Diffusion coefficient of crowding-limited Kawasaki dynamics of a lattice gas with nearest-neighbour attraction

Each site of an infinite chain is empty (0) or holds a particle (1). Strings of adjacent sites change at these rates:
0100 ⇌ 0010: 1 both ways
0101 ⇌ 0011: 1/2 forward, 1/10 back
1100 ⇌ 1010: 1/10 forward, 1/2 back
1101 ⇌ 1011: 1/20 both ways
The equilibrium is a Markov chain along the line, in which 1 follows 0 with probability 1/2 and 0 follows 1 with probability 1/6. Particles are conserved, so there is no gap: if nothing else is conserved, hydrodynamics predicts that a wave of small wave number k relaxes at the rate Dk². Bound the Green–Kubo coefficient D.

Bounds are rounded outwards (lower ones down, upper ones up). Percentages come from the printed bounds, and the one after “at least” is rounded down.

The density is 3/4, and the particle number's variance per site is χ = (3/16)(4/3)/(2/3) = 3/8. By the Varadhan–Spohn formula, Dχ is the infimum of ΣPc(d + δG)². The sum is over the forward moves, of probability P, rate c and particle displacement d, and δG is the change in any weighted count G of local patterns. G = 0 gives Dχ ≤ (1/96) + (1/96)(1/2) + (5/96)(1/10) + (5/96)(1/20) = 3/128, so D ≤ 1/16.

Upper bounds. Let N count a pattern, with * for any site. Scaling one count optimally removes b²/A, where b = ΣPc·d·δG and A = ΣPc·δG². For G = N(1*11) − N(11*1), the flux Pc splits by (d, δG) as (1, −1): 77/13824, (1, 0): 565/55296, (1, 1): 161/27648, (1, 2): 101/55296. The distinct gains from a pattern of up to 4 sites that contains no 0, alone or less its mirror image:
G | b | A | D ≤
N(1*11) | 1/512 | 0.008689 | 0.06133
N(1*11) − N(11*1) | 1/256 | 517/27648 | 0.06033

Lower bounds. Take other reversible rates a, of either sign, on the same moves, such that forward minus backward rates in a window equal h(window less its last site) − h(window less its first). Then ΣPa·δG = 0 for every G, and Cauchy–Schwarz gives Dχ ≥ (ΣPad)²/Σ(Pa²/c).
With each rule padded to 4 sites, take a = 28 for 0100→0010, 25 for 0101→0011, 5 for 1100→1010, 2 for 1101→1011. Then h = 28[*1*] − 23[*11] + 3[1*1] − 23[11*] + 20[111], where brackets test a pattern. So Dχ ≥ (11/12)²/(307/8), and D ≥ 0.05839.
With each rule padded to 6 sites, take a = 59 for 001000→000100, 57 for 001001→000101, 57 for 101000→100100, 55 for 101001→100101, 45 for 001010→000110, 50 for 001011→000111, 35 for 101010→100110, 40 for 101011→100111, 9 for 011000→010100, 7 for 011001→010101, 10 for 111000→110100, 8 for 111001→110101, 2 for 011010→010110, 3 for 011011→010111, 3 for 111010→110110, 4 for 111011→110111. Then h = 59[**1**] − 2[**1*1] − 50[**11*] + 3[**111] + 2[*1**1] + 12[*1*1*] − 7[*1*11] − 50[*11**] + 39[*111*] + 4[*1111] + 2[1**1*] − 2[1*1**] − 8[1*1*1] + 8[1*111] − 7[11*1*] + 4[11*11] + 3[111**] + 8[111*1] + 4[1111*] − 12[11111]. So Dχ ≥ (491/288)²/(112859/864), and D ≥ 0.05933.

Optimizing over all patterns, or all such rates, within a window:
sites | independent choices of a | D ≥ | D ≤ | seconds
2 | – | – | 0.06250 | <0.01
3 | – | – | 0.06250 | <0.01
4 | 2 | 0.05839 | 0.06033 | <0.01
5 | – | – | 0.06003 | 0.01
6 | 4 | 0.05935 | 0.059958 | 0.04
7 | – | – | 0.059942 | 0.1
8 | 10 | 0.05980 | 0.059937 | 0.6
10 | 32 | 0.059897 | – | 1

So 0.059897 ≤ D ≤ 0.059937, a width of 0.067% of the upper bound. The uncorrelated estimate G = 0 is too high by at least 4.2%.